Bazley's bounds for Hooke's atom

Two electrons in ℝ³ have H = ½(p₁² + p₂² + r₁² + r₂²) + V in oscillator units, with V = 2/r at distance r. In atomic units that is ω = 1/4. E is the lowest level with relative angular momentum 2 (a singlet) and an unexcited centre of mass.

Bounds are rounded outwards (lower ones down, upper ones up). Gaps and other percentages come from the printed numbers.

Write the state as f(r) times the free r² exp(−r²/4). On f, H = 5 + K + V, and means ⟨…⟩ have the weight r⁶ exp(−r²/2). Here Krᵏ = k rᵏ − k(k + 5) rᵏ⁻², so Kr² = −14 + 2r² and Kr⁴ = −36r² + 4r⁴. ⟨Krᵏ⟩ = 0 and ⟨r⟩ = μ = (16/5)√(2/π) ≈ 2.553231 give ⟨r⁻¹⟩ = (1/6)μ, ⟨r²⟩ = 7, ⟨r³⟩ = 8μ, ⟨r⁴⟩ = 63, ⟨r⁵⟩ = 80μ, ⟨r⁶⟩ = 693, ⟨r⁷⟩ = 960μ, ⟨r⁸⟩ = 9009 and ⟨r⁹⟩ = 13440μ.

K has eigenfunctions f₀ = 1, f₁ = 1 − (1/7)r² and f₂ = 1 − (2/7)r² + (1/63)r⁴, at 0, 2 and 4, and ⟨f₁²⟩ = ⟨1 − (2/7)r² + (1/49)r⁴⟩ = 1 − 2 + 9/7 = 2/7 and ⟨f₂²⟩ = ⟨1 − (4/7)r² + (50/441)r⁴ − (4/441)r⁶ + (1/3969)r⁸⟩ = 1 − 4 + 50/7 − 44/7 + 143/63 = 8/63. If P projects on the first n, Schwarz's inequality gives Bazley's V ≥ P(PV⁻¹P)⁻¹P. K plus this smaller operator is an n × n matrix with all other levels untouched, so its levels are lower bounds. V⁻¹ = r/2 needs
⟨f₀|r|f₀⟩ = ⟨r⟩ = μ
⟨f₀|r|f₁⟩ = ⟨r − (1/7)r³⟩ = μ − (8/7)μ = −(1/7)μ
⟨f₁|r|f₁⟩ = ⟨r − (2/7)r³ + (1/49)r⁵⟩ = μ − (16/7)μ + (80/49)μ = (17/49)μ
⟨f₀|r|f₂⟩ = ⟨r − (2/7)r³ + (1/63)r⁵⟩ = μ − (16/7)μ + (80/63)μ = −(1/63)μ
⟨f₁|r|f₂⟩ = ⟨r − (3/7)r³ + (25/441)r⁵ − (1/441)r⁷⟩ = μ − (24/7)μ + (2000/441)μ − (320/147)μ = −(31/441)μ
⟨f₂|r|f₂⟩ = ⟨r − (4/7)r³ + (50/441)r⁵ − (4/441)r⁷ + (1/3969)r⁹⟩ = μ − (32/7)μ + (4000/441)μ − (1280/147)μ + (640/189)μ = (235/1323)μ.
Normalized, V⁻¹ ≈ [[1.277, −0.3412, −0.05686], [−0.3412, 1.550, −0.4711], [−0.05686, −0.4711, 1.786]], which is inverted before rounding.
n = 1 gives the level 2/(μ) ≈ 0.783 < 2, so E − 5 ≥ 0.783.
For n = 2, inverting and adding K gives [[0.832, 0.183], [0.183, 2.685]], with lowest eigenvalue 1.7585 − √(0.9265² + 0.183²) ≈ 0.814 < 4, so E − 5 ≥ 0.814.
For n = 3, inverting and adding K gives [[0.843, 0.211, 0.082], [0.211, 2.754, 0.206], [0.082, 0.206, 4.617]], with lowest eigenvalue 0.819 < 6, so E − 5 ≥ 0.819.

From above, ⟨1/r − (1/7)r⟩ = (1/6)μ − (1/7)μ = (1/42)μ and ⟨1/r − (2/7)r + (1/49)r³⟩ = (1/6)μ − (2/7)μ + (8/49)μ = (13/294)μ give the Ritz matrix [[0.851, 0.227], [0.227, 2.790]], with lowest eigenvalue 1.8205 − √(0.9695² + 0.227²) ≈ 0.825. Here are the bounds on E − 5, with gaps relative to V's shift of this level, about 0.822.
n | lower | upper | gap
1 | 0.783 | 0.852 | 8.4%
2 | 0.814 | 0.825 | 1.3%
4 | 0.8209 | 0.8227 | 0.22%
8 | 0.82221 | 0.82248 | 0.033%
16 | 0.822418 | 0.822454 | 0.0044%
32 | 0.8224474 | 0.8224522 | 0.00058%
The last step divides the gap by 0.0044/0.00058 ≈ 7.6 ≈ 2^2.9, and 94% of the rest is the lower bound's, measured from the middle of the final enclosure. Even functions miss the cusp f′(0)/f(0) = 1/3. Inner projections and Rayleigh–Ritz on 4 powers of r, odd ones included (10 ms), give 0.822451896 ≤ E − 5 ≤ 0.822451940. Altogether 5.822451896 ≤ E ≤ 5.822451940.